Two proposed lower bounds for 10 electrons (6 up, 4 down) in a 2D trap

In the 2D continuum and in oscillator units, 10 electrons (6 up, 4 down) have H = Σ (pᵢ² + rᵢ²)/2 + Σ 6/rᵢⱼ, with 45 pairs. E is the lowest energy.
Test these claims.
(a) The ground state without repulsion, at 22, has a mean rᵢⱼ² of 14/3. By Jensen's inequality E ≥ 22 + 270/√(14/3).
(b) Use 1/r ≥ 3/(2·4.1) − r²/(2·4.1³). An antisymmetric state of 10 fermions needs 20 quanta, so E ≥ 1 + 29·√(1 − 60/4.1³) + 405/4.1.

Final and intermediate bounds are rounded outwards (lower ones down, upper ones up) unless marked otherwise, with their coefficients rounded in the safe direction. The gap comes from the printed bounds.

1. A determinant. Fill the unit oscillator's orbitals, labelled by right and left circular quanta: (0,0) (1,0) (0,1) (2,0) (1,1) (0,2) for spin up; (0,0) (1,0) (0,1) (2,0) for spin down. The pair distribution follows from the form factors ⟨a|e^(ik·r)|b⟩, quoted without e^(−x/2), where x = k²/2. Each mode contributes the Laguerre polynomial Lₙ(y) on the diagonal, and the squared modulus (m!/n!)y^(n−m)[Lₘ^(n−m)(y)]² between m < n quanta, with y = x/2.
The diagonal form factors sum to 10 − 6x + 5x²/8, whose square is 100 − 120x + 97x²/2 − 15x³/2 + 25x⁴/64.
Exchange removes the sum of all squared moduli, 6 + 4x² − x³ + x⁴/4 (spin up) and 4 + 3x²/2 + x⁴/64 (spin down).
Halving the rest, Σ⟨e^(ik·rᵢⱼ)⟩ = (45 − 60x + 43x²/2 − 13x³/4 + x⁴/16)e^(−x). By Fourier transformation, xʲe^(−x) adds to ⟨rˢ⟩ the Gaussian's value times (−s/2)(1 − s/2)…(j − 1 − s/2).
In Σ⟨1/rᵢⱼ⟩ the powers of x count as 1, 1/2, 3/4, 15/8, … times √(π/2), which gives (45 − 30 + 129/8 − 195/32 + 105/256)·√(π/2) ≤ 31.887.
No particle can lose a quantum, so the centre of mass is in its ground state, and the relative motion has the oscillator energy 12 + 9 = 21, half of it kinetic.

2. The upper bound. Stretching only the relative coordinates by t gives ⟨H⟩ ≤ 1 + 21/(2t²) + 21t²/2 + 191.33/t. At t = 2.1, E ≤ 140.8.

3. A bound that holds. 1/r is convex in r², so 1/r ≥ 3/(2d) − r²/(2d³) for any d > 0, which leaves a solvable oscillator. The sum of rᵢⱼ² is the particle number times the sum of squared distances from the centre of mass, so only the relative modes soften, to a frequency Ω. Here Ω² = 1 − 60/d³ and the constant is 405/d. Filling shells, the relative modes give at least 21Ω. At and near the optimized d:
d = 4: Ω = √(1 − 60/4³) = 0.25 and E ≥ 1 + 21·0.25 + 405/4 = 107.5
d = 5: Ω = √(1 − 60/5³) ≥ 0.7211 and E ≥ 1 + 21·0.7211 + 405/5 ≥ 97.1

4. The claims.
(a) comes to 146.9 (rounded down), and is false: the trial state lies at least 6.1 below it. Jensen's inequality needs the mean rᵢⱼ² of the interacting state, which is free to expand.
(b) comes to about 110.2, which the bounds here don't decide. The argument fails. The spatial function is antisymmetric only within the 6 up and the 4 down, which needs twelve quanta.

Result: 107.5 ≤ E ≤ 140.8. The gap is 28.0% of the trial energy's rise above the free level, 140.8 − 22 = 118.8.